A contact force in a quadratic-plus-quartic potential

(a) A particle on the line has H = −d²/dx² − δ(x) + V with V = x⁴/2 + x²/4 (ħ²/2m = 1). Enclose its lowest energy E₀.
(b) As in (a), with V = x⁴/2 + 4x².
(c) As in (a), with V = x⁴/2 + 9x².

Bounds are rounded outwards (lower ones down, upper ones up). Gaps and percentages come from the rounded numbers as printed.

(a) The ground state is even, so work on x > 0. The energy is ∫(ψ′² + Vψ²) − (1/2)ψ(0)². Completing the square with any W gives ∫((ψ′ + Wψ)² + Uψ²), with U = V + W′ − W², plus a boundary term. The boundary term is (W(0) − 1/2)ψ(0)², so W(0) = 1/2 gives E₀ ≥ inf U.

For W = 1/2, U = x⁴/2 + x²/4 − 1/4, and
  U + 1/4 = x⁴/2 + x²/4 ≥ 0
so E₀ ≥ −1/4 = −0.25.

With W = 1/2 + ax, inf U is largest near a = 0.491. For W = 1/2 + x/2, U = x⁴/2 + x²/4 + 1/2 − (x²/4 + x/2 + 1/4), and
  U = (x − 2/3)²(x²/2 + 2x/3 + 19/36) + (5/36)(x − 1/3)² ≥ 0
so E₀ ≥ 0.

With W = 1/2 + ax + bx², inf U is largest near a = 0.449 and b = 0.352. For W = 1/2 + 9x/20 + 13x²/40, U = x⁴/2 + x²/4 + 13x/20 + 9/20 − (169x⁴/1600 + 117x³/400 + 211x²/400 + 9x/20 + 1/4), and
  U − 19/100 = (x − 4/5)²(631x²/1600 + 677x/2000 + 117/10000) + 13x/6250 + 157/62500 ≥ 0
so E₀ ≥ 19/100 = 0.19.

Upper bound. In this form of the energy a trial state needs no condition at 0. Take ψ = (1 + 2x)φ with φ = e^(−2x), so that ψ′/φ = −4x. Averaging over the normalized φ², ⟨xⁿ⁺¹⟩/⟨xⁿ⟩ = (n + 1)/4, so ⟨x⟩ = 1/4, ⟨x²⟩ = 1/8, ⟨x³⟩ = 3/32, ⟨x⁴⟩ = 3/32, ⟨x⁵⟩ = 15/128 and ⟨x⁶⟩ = 45/256. Then
  norm = ⟨4x² + 4x + 1⟩ = 1/2 + 1 + 1 = 5/2
  kinetic = ⟨16x²⟩ = 2
  potential = ⟨2x⁶ + 2x⁵ + 3x⁴/2 + x³ + x²/4⟩ = 45/128 + 15/64 + 9/64 + 3/32 + 1/32 = 109/128
Also ψ(0)²/∫φ² = 4, so E₀ ≤ (2 + 109/128 − 2)/(5/2) = 109/320 < 0.341.

Take ψ = (1 + 5x/2 + 9x²/2)φ with φ = e^(−3x), so that ψ′/φ = −27x²/2 + 3x/2 − 1/2. Averaging over the normalized φ², ⟨xⁿ⁺¹⟩/⟨xⁿ⟩ = (n + 1)/6, so ⟨x⟩ = 1/6, ⟨x²⟩ = 1/18, ⟨x³⟩ = 1/36, ⟨x⁴⟩ = 1/54, ⟨x⁵⟩ = 5/324, ⟨x⁶⟩ = 5/324, ⟨x⁷⟩ = 35/1944 and ⟨x⁸⟩ = 35/1458. Then
  norm = ⟨81x⁴/4 + 45x³/2 + 61x²/4 + 5x + 1⟩ = 3/8 + 5/8 + 61/72 + 5/6 + 1 = 265/72
  kinetic = ⟨729x⁴/4 − 81x³/2 + 63x²/4 − 3x/2 + 1/4⟩ = 27/8 − 9/8 + 7/8 − 1/4 + 1/4 = 25/8
  potential = ⟨81x⁸/8 + 45x⁷/4 + 203x⁶/16 + 65x⁵/8 + 69x⁴/16 + 5x³/4 + x²/4⟩ = 35/144 + 175/864 + 1015/5184 + 325/2592 + 23/288 + 5/144 + 1/72 = 1547/1728
Also ψ(0)²/∫φ² = 6, so E₀ ≤ (25/8 + 1547/1728 − 3)/(265/72) = 1763/6360 < 0.278.

So 0.190 ≤ E₀ ≤ 0.278, a gap of 18% of the height above the sum of min V and the bare contact level (0.497). Numerically (uncertified) E₀ ≈ 0.2466. On the same scale the lower bounds −0.250, 0.000 and 0.190 miss it by 100%, 50% and 11%, and the upper bounds 0.341 and 0.278 by 19% and 6.3%.

(b) The boundary term is (W(0) − 1/2)ψ(0)², so W(0) = 1/2 gives E₀ ≥ inf U.

For W = 1/2, U = x⁴/2 + 4x² − 1/4, and
  U + 1/4 = x⁴/2 + 4x² ≥ 0
so E₀ ≥ −1/4 = −0.25.

With W = 1/2 + ax, inf U is largest near a = 1.54. For W = 1/2 + 3x/2, U = x⁴/2 + 4x² + 3/2 − (9x²/4 + 3x/2 + 1/4), and
  U − 15/16 = x⁴/2 + 7x²/4 − 3x/2 + 5/16 = (x − 1/2)²(x²/2 + x/2 + 1/8) + 2(x − 3/8)² ≥ 0
so E₀ ≥ 15/16 > 0.93.

Upper bound. Take ψ = (1 + 5x/2)φ with φ = e^(−5x/2), so that ψ′/φ = −25x/4. Averaging over the normalized φ², ⟨xⁿ⁺¹⟩/⟨xⁿ⟩ = (n + 1)/5, so ⟨x⟩ = 1/5, ⟨x²⟩ = 2/25, ⟨x³⟩ = 6/125, ⟨x⁴⟩ = 24/625, ⟨x⁵⟩ = 24/625 and ⟨x⁶⟩ = 144/3125. Then
  norm = ⟨25x²/4 + 5x + 1⟩ = 1/2 + 1 + 1 = 5/2
  kinetic = ⟨625x²/16⟩ = 25/8
  potential = ⟨25x⁶/8 + 5x⁵/2 + 51x⁴/2 + 20x³ + 4x²⟩ = 18/125 + 12/125 + 612/625 + 24/25 + 8/25 = 1562/625
Also ψ(0)²/∫φ² = 5, so E₀ ≤ (25/8 + 1562/625 − 5/2)/(5/2) = 15621/12500 < 1.25.

So 0.93 ≤ E₀ ≤ 1.25, a gap of 23% of the height above the sum of min V and the bare contact level (1.39). Numerically (uncertified) E₀ ≈ 1.144. On the same scale the lower bounds −0.25 and 0.93 miss it by 100% and 15%, and the upper by 7.6%.

(c) The boundary term is (W(0) − 1/2)ψ(0)², so W(0) = 1/2 gives E₀ ≥ inf U.

For W = 1/2, U = x⁴/2 + 9x² − 1/4, and
  U + 1/4 = x⁴/2 + 9x² ≥ 0
so E₀ ≥ −1/4 = −0.25.

With W = 1/2 + ax, inf U is largest near a = 2.41. For W = 1/2 + 5x/2, U = x⁴/2 + 9x² + 5/2 − (25x²/4 + 5x/2 + 1/4), and
  U − 17/10 = x⁴/2 + 11x²/4 − 5x/2 + 11/20 = (1/2)(x² − 1/6)² + (35/12)(x − 3/7)² + 1/2520 ≥ 0
so E₀ ≥ 17/10 = 1.7.

With W = 1/2 + ax + bx², inf U is largest near a = 2.33 and b = 0.405. For W = 1/2 + 19x/8 + 3x²/8, U = x⁴/2 + 9x² + 3x/4 + 19/8 − (9x⁴/64 + 57x³/32 + 385x²/64 + 19x/8 + 1/4), and
  U − 369/200 = (23/64)(x² − 57x/23 + 4/5)² + (1/5)(x − 1/2)² + x²/460 ≥ 0
so E₀ ≥ 369/200 = 1.845.

Upper bound. Take ψ = (1 + 3x)φ with φ = e^(−3x), so that ψ′/φ = −9x. Averaging over the normalized φ², ⟨xⁿ⁺¹⟩/⟨xⁿ⟩ = (n + 1)/6, so ⟨x⟩ = 1/6, ⟨x²⟩ = 1/18, ⟨x³⟩ = 1/36, ⟨x⁴⟩ = 1/54, ⟨x⁵⟩ = 5/324 and ⟨x⁶⟩ = 5/324. Then
  norm = ⟨9x² + 6x + 1⟩ = 1/2 + 1 + 1 = 5/2
  kinetic = ⟨81x²⟩ = 9/2
  potential = ⟨9x⁶/2 + 3x⁵ + 163x⁴/2 + 54x³ + 9x²⟩ = 5/72 + 5/108 + 163/108 + 3/2 + 1/2 = 29/8
Also ψ(0)²/∫φ² = 6, so E₀ ≤ (9/2 + 29/8 − 3)/(5/2) = 41/20 = 2.05.

So 1.845 ≤ E₀ ≤ 2.050, a gap of 9.4% of the height above the sum of min V and the bare contact level (2.19). Numerically (uncertified) E₀ ≈ 1.9354. On the same scale the lower bounds −0.250, 1.700 and 1.845 miss it by 100%, 11% and 4.1%, and the upper by 5.2%.